Two coupled potential curves

(a) A particle on the line with two internal states has H = −d²/dx² + [[V₁, C], [C, V₂]] (ħ²/2m = 1), with V₁ = x² + x, V₂ = x² − 2x + 4 and C = 2. Enclose its lowest energy E₀.
(b) As in (a), with V₂ = x² − 6x + 4.

Bounds are rounded outwards (lower ones down, upper ones up). Gaps and percentages come from the rounded numbers as printed.

(a) Each channel obeys −d²/dx² ≥ W′ − W² with a W of its own. So with Uᵢ = Vᵢ + Wᵢ′ − Wᵢ², H ≥ E if U₁ > E and (U₁ − E)(U₂ − E) ≥ C² everywhere.

The uncoupled oscillators' W₁ = x + 1/2 and W₂ = x − 1 give the constants 3/4 and 4, so E₀ ≥ 19/8 − √((13/8)² + 4) = 19/8 − 5√17/8 > −0.2020.

Take W₁ = W₂ = 4x/5 + 1/5, and E = −1/6. Then
  U₁ − E = 9x²/25 + 17x/25 + 139/150 = (9/25)(x + 17/18)² + 109/180
  U₂ − E = 9x²/25 − 58x/25 + 739/150
  (U₁ − E)(U₂ − E) − C² = 81x⁴/625 − 369x³/625 + 331x²/625 + 4501x/3750 + 12721/22500 = (x + 2/3)²[(81/625)(x − 53/18)² + 29/250] + (1/4)(x − 17/75)² + 1/625
so E₀ ≥ −1/6 > −0.1667.

Upper bound. Put exp(−a(x − bᵢ)²/2) in channel i, with overlap exp(−a(b₁ − b₂)²/4). For a = 1, b₁ = −1/3 and b₂ = 0, the channels' energies are 1/2 + 1/2 − 2/9 = 7/9 and 1/2 + 1/2 + 4 = 5, and their coupling is 2e^(−1/36). So E₀ ≤ 26/9 − √((19/9)² + 4e^(−1/18)) < 0.0183.

So −0.1667 ≤ E₀ ≤ 0.0183, a gap of 20% of the height above the lower adiabatic curve's minimum (0.938). Numerically (uncertified) E₀ ≈ 0.01468. On the same scale the lower bounds −0.2020 and −0.1667 miss it by 23% and 19%, and the upper by 0.39%.

(b) The uncoupled oscillators' W₁ = x + 1/2 and W₂ = x − 3 give the constants 3/4 and −4, so E₀ ≥ −13/8 − √((19/8)² + 4) = −13/8 − √617/8 > −4.7300.

Take W₁ = x/4 − 1/2 and W₂ = 29x/30 − 43/15, and E = −43/10. Then
  U₁ − E = 15x²/16 + 5x/4 + 43/10 = (15/16)(x + 2/3)² + 233/60
  U₂ − E = 59x²/900 − 103x/225 + 236/225
  (U₁ − E)(U₂ − E) − C² = 59x⁴/960 − 25x³/72 + 693x²/1000 − 493x/750 + 574/1125 = (59/960)(x² − 500x/177 + 4/3)² + (7703/199125)(x − 19352/7703)² + 120789/770300
so E₀ ≥ −43/10 = −4.3.

For a = 1, b₁ = 5/2 and b₂ = 35/12, the channels' energies are 1/2 + 1/2 + 35/4 = 39/4 and 1/2 + 1/2 − 719/144 = −575/144, and their coupling is 2e^(−25/576). So E₀ ≤ 829/288 − √((1979/288)² + 4e^(−25/288)) < −4.2549.

So −4.3000 ≤ E₀ ≤ −4.2549, a gap of 4.6% of the height above the lower adiabatic curve's minimum (0.977). Numerically (uncertified) E₀ ≈ −4.25707. On the same scale the lower bounds −4.7300 and −4.3000 miss it by 48% and 4.4%, and the upper by 0.22%.